A particle in a polyomino of 14 squares with one partition

· A B C ·
D E F G ·
H I J K ·
L · · M N

A to N are unit squares. A wall of zero thickness stands between E and F. Bound the lowest eigenvalue λ of the continuum −∇² in the lettered region, with ψ = 0 on its walls. Where is the coarse lower bound's slack?

Bounds are rounded outwards (lower ones down, upper ones up). Gaps come from the printed bounds.

Enlarging the region lowers λ, so the enclosing 5×4 box gives λ ≥ π²(1/25 + 1/16) ≥ 1.011. Rounding it into a disc of the same area 14 also lowers it (Faber–Krahn), so λ ≥ 2.4048²π/14 ≥ 1.297. Along a wall-to-wall chord of length ℓ, the kinetic energy is at least π²/ℓ² per unit probability. Summed over the axis-parallel chords through a point, 1/ℓ² is 1/16 + 1/16 = 1/8 in K; 1/16 + 1/9 = 25/144 in C, H, I and J; 1/9 + 1/9 = 2/9 in A and B; 1/16 + 1/4 = 5/16 in G and M; 1/9 + 1/4 = 13/36 in D, E and F; 1/9 + 1 = 10/9 in L; and no less in N. So λ ≥ π²/8 ≥ 1.233.

The inscribed 2×3 rectangle BCFGJK gives λ ≤ 13π²/36 ≤ 3.565. A better trial state mixes the normalized ground states of four rectangles, each extended by zero: u₁ on BCFGJK (2×3, level 3.565), u₂ on CGKM (1×4, level 10.49), u₃ on HIJK (4×1, level 10.49) and u₄ on ABC (3×1, level 10.97). Where they overlap, (∫uᵢuⱼ, ∫∇uᵢ·∇uⱼ) is (0.534, 1.65) for u₁u₂; (0.214, 0.369) for u₁u₃; (0.290, 0.637) for u₁u₄; (0.139, 0.172) for u₂u₃; (0.0859, 0.148) for u₂u₄. These are rounded to the safe side, and ψ = 50u₁ + 2u₂ + 3u₃ + 3u₄ has ∫ψ² ≥ 2782.6988 and ∫|∇ψ|² ≤ 9783.24, so λ ≤ 3.516.

Hersch's method gives each shared edge its own number p, and adds p∫ψ² over that edge to the energy on one side and −p∫ψ² on the other, which changes nothing in total. Each square then separates into intervals with these Robin coefficients at their ends (∞ at walls), and λ is at least the lowest square's level. The table gives each interval's two coefficients and its ground state, with rounded constants and coordinates measured within the square, and adds up the exact levels, each rounded down.

square | x ends: ground state | y ends: ground state | level ≥
A | (∞, −0.93): sin(0.455x) | (0.18, ∞): sin(1.68(1−y)) | 0.20 + 2.81 = 3.01
B | (0.93, 0.13): cos(0.927x − 0.79) | (−0.15, ∞): sin(1.47(1−y)) | 0.85 + 2.15 = 3.00
C | (−0.13, ∞): sin(1.48(1−x)) | (−0.71, ∞): sin(0.906(1−y)) | 2.20 + 0.82 = 3.02
D | (∞, −1.06): sinh(0.427x) | (0.39, ∞): sin(1.79(1−y)) | −0.19 + 3.18 = 2.99
E | (1.06, ∞): sin(2.05(1−x)) | (−0.79, −0.18): cosh(1.09(1−y) − 0.17) | 4.19 − 1.19 = 3.00
F | (∞, 0.26): sin(1.72x) | (−0.09, 0.15): cos(0.214y + 0.40) | 2.96 + 0.04 = 3.00
G | (−0.26, ∞): sin(1.39(1−x)) | (0.5, 0.71): cos(1.04y − 0.45) | 1.91 + 1.08 = 2.99
H | (∞, −0.07): sin(1.52x) | (2.64, −0.39): sin(0.827y + 0.30) | 2.32 + 0.68 = 3.00
I | (0.07, −0.67): cosh(0.894x + 0.078) | (∞, 0.79): sin(1.95y) | −0.80 + 3.82 = 3.02
J | (0.67, −0.14): cos(0.608x − 0.83) | (∞, 0.09): sin(1.63y) | 0.36 + 2.64 = 3.00
K | (0.14, ∞): sin(1.66(1−x)) | (1.78, −0.5): sin(0.521y + 0.28) | 2.73 + 0.27 = 3.00
L | (∞, ∞): sin(πx) | (∞, −2.64): sinh(2.61y) | 9.86 − 6.83 = 3.03
M | (∞, 2.64): sin(2.40x) | (∞, −1.78): sinh(1.65y) | 5.77 − 2.74 = 3.03
N | (−2.64, ∞): sinh(2.61(1−x)) | (∞, ∞): sin(πy) | −6.83 + 9.86 = 3.03

Hence λ ≥ 2.99, set by D and G. Subdividing tightens this. Each row below uses the optimal p on its grid for the lower bound, and Rayleigh–Ritz with piecewise biquadratic functions for the upper one. Graded parts grow as 1:3:5:… from both ends.

parts per side | numbers p | functions | lower | upper | gap/upper | time
1 | 17 | 34 | 3.01 | 3.38 | 11% | 9 ms
2 equal | 90 | 180 | 3.14 | 3.33 | 5.7% | 20 ms
4 equal | 404 | 808 | 3.216 | 3.308 | 2.8% | 50 ms
8 equal | 1704 | 3408 | 3.255 | 3.300 | 1.4% | 0.2 s
8 graded | 1704 | 3408 | 3.274 | 3.294 | 0.61% | 0.2 s
16 graded | 6992 | 13984 | 3.2865 | 3.2925 | 0.18% | 0.9 s

The certificate's 2.99 closes 85% of the gap between Faber–Krahn's 1.297 and the upper bound 3.2925.

With undivided squares, the best p makes all 14 levels equal, and their Lagrange multipliers act as probabilities. On the best trial state the 14 inequalities have a total slack of 3.2925 − 3.01 ≈ 0.28. The shares, uncertified, are:

square | multiplier | trial probability | slack
F | 24.4% | 28.1% | 9.1%
G | 19.8% | 25.6% | 1.6%
J | 14.0% | 12.8% | 28.8%
K | 9.6% | 11.0% | 12.5%
B | 10.0% | 10.3% | 25.0%
C | 5.5% | 7.9% | 0.2%
I | 5.3% | 1.6% | 6.4%
E | 4.7% | 0.9% | 6.0%
A | 2.0% | 0.6% | 5.5%
H | 1.8% | 0.5% | 0.6%
D | 2.0% | 0.4% | 0.4%
M | 0.7% | 0.3% | 3.7%
the other two together | 0.2% | <0.1% | 0.2%